O(4) quantum rotors on the trellis lattice

Each site of the infinite trellis lattice (the 3.3.3.4.4 tiling, of ladders joined by zigzag bonds) has a unit vector n with 4 components, whose squared angular momentum L² has levels l(l + 2). A site has 2 leg bonds, 1 rung bond and 2 zigzag bonds.
H = ½ Σ L_i² − (2/3) Σ_leg n_i·n_j − (1/3) Σ_rung n_i·n_j − (2/3) Σ_zigzag n_i·n_j.
Bound the ground-state energy per site, e.

Bounds are rounded outwards (lower ones down, upper ones up). Gaps come from the printed bounds.

Write the coupling as −(3/2)n·γn, where the matrix γ has 2/9 on leg bonds, 1/9 on rung bonds and 2/9 on zigzag bonds. Then −1 ≤ γ ≤ 1, and dropping L² gives e ≥ −3/2. Next give each bond the share |γ_ij| of its ends' kinetic energy. Its ground state is rotation invariant, and there it is |γ_ij| times the pendulum L² − 3 cos θ, with cos θ = n_i·n_j, which is tridiagonal on the zonal harmonics C_l, since cos θ C_l = ((l + 2)C_(l+1) + l C_(l−1))/(2l + 2). Its off-diagonal entries are negative, so putting any positive numbers in place of the C_l bounds it by the least ratio of a row's value to its C_l. Successive ratios C_l/C_(l−1) = 0.221, 0.118, 0.0816, 1, 1, … give at least −0.6633. The shares add up to ½ per site, so e ≥ −0.332.

Completing a square gives L_i² ≥ div F_i − F_i² for any tangent field F_i. For a matrix B = b(γ), let F_i be the part of (Bn)_i tangent to the sphere, and s = n_i·(Bn)_i. Then L_i² ≥ 3(B_ii − s) + s² − (Bn)_i², and s² − 3s ≥ −9/4. What is left of H is a quadratic form in unit vectors, which its extreme eigenvalue bounds, so
e ≥ (3/2) tr b − 9/8 − ½ max(b² + 3γ),
with the trace taken per site and the maximum over −1 ≤ γ ≤ 1. Closed walks, with steps u = 2/9, v = 1/9 and w = 2/9, give tr γ² = 2u² + v² + 2w² = 17/81, tr γ³ = 6uw² = 16/243, tr γ⁴ = 6u⁴ + 12u²v² + 24u²w² + v⁴ + 8v²w² + 6w⁴ = 73/729 and tr γ⁵ = 60u³w² + 40uv²w² + 40uw⁴ ≈ 0.0596, while tr γ = 0.
b = 1.854 − 0.809γ has tr b = 1.854 and b² + 3γ = 3.437316 + 0.000228γ + 0.654481γ² ≤ 4.0921, so e ≥ −0.391.
b = 1.851 − 0.872γ − 0.306γ² has tr b ≈ 1.78678 and b² + 3γ = 3.426201 − 0.228144γ − 0.372428γ² + 0.533664γ³ + 0.093636γ⁴ ≤ 3.453, so e ≥ −0.172.
b = 1.837 − 0.829γ − 0.268γ² − 0.127γ³ has tr b ≈ 1.77239 and b² + 3γ = 3.374569 − 0.045746γ − 0.297391γ² − 0.022254γ³ + 0.28239γ⁴ + 0.068072γ⁵ + 0.016129γ⁶ ≤ 3.3764, so e ≥ −0.155.
The spherical model's b = √(3.147 − 3γ) has tr b ≥ 1.7115 by Gauss quadrature, so e ≥ −0.132.

From above, independent rotors with |ψ|² = exp(κ cos θ) have ⟨cos θ⟩ = m(κ) = I₂(κ)/I₁(κ) and energy (3/8)κm − (3/2)m². No κ that was tried goes below 0. Let h = 3γn. The Jastrow state |ψ|² = exp(½β Σ n·h) has, by parts, the energy ((3/8)β − ½)⟨n·h⟩. Take β = 0.59. Given the neighbours, n·h has the mean |h|m(β|h|). As m(x)/x falls, |h| ≤ 3, and ⟨h²⟩ ≥ 17/9 by Griffiths' inequality, ⟨n·h⟩ ≥ (17/27)m(1.77) ≥ 0.2481, and e ≤ −0.069. Let |ψ|² be the distribution of the directions of Gaussian vectors, each component with covariance R = (3 + 0.92 − 3γ)^(−1/2). Their correlation ρ ≥ 0.1179, 0.05437 and 0.1297 across bonds gives ⟨n_i·n_j⟩ = (9π/32)ρ ₂F₁(½, ½; 3; ρ²) ≥ 0.1042, 0.04805 and 0.1147. The kinetic energy is ⅛ of the Fisher information under rotations, which forgetting the lengths can't raise. So it is at most (3/2)(R_ii (R⁻¹)_ii − 1) ≤ 0.08266, and e ≤ 0.08266 − 2/3 × 0.1042 − 1/6 × 0.04805 − 2/3 × 0.1147 ≤ −0.071.

The table collects the lower bounds, by the degree of b. Gaps to −0.071 are relative to the best trial state's |e|, 0.071.
method | e ≥ | gap | seconds
single bonds | −0.332 | 368% | –
degree 1 | −0.391 | 451% | 0.003
degree 2 | −0.172 | 142% | 0.003
degree 3 | −0.155 | 118% | 0.004
degree 5 | −0.137 | 93% | 0.006
degree 8 | −0.132 | 86% | 0.02
square root | −0.132 | 86% | 0.09
So −0.132 ≤ e ≤ −0.071. Second-order perturbation theory gives −(4/9 + 1/2 × 1/9 + 4/9)/12 ≈ −0.079, which isn't excluded. Spin waves give −3/2 + 3/2 × 1.660 ≈ 0.99, above a trial state.

With the coupling scaled, and the better lower bound's gap relative to the size of the upper bound:
factor | e ≥ (bonds) | e ≥ (square root) | e ≤ | state | gap
1/8 | −0.00585 | −0.00169 | −0.00122 | Jastrow | 39%
1/4 | −0.02327 | −0.00693 | −0.00486 | Jastrow | 43%
1/2 | −0.0909 | −0.0294 | −0.0189 | Jastrow | 56%
2 | −1.072 | −0.603 | −0.334 | product | 81%
4 | −3.00 | −2.15 | −1.77 | product | 21%
16 | −17.33 | −15.17 | −14.55 | product | 4.3%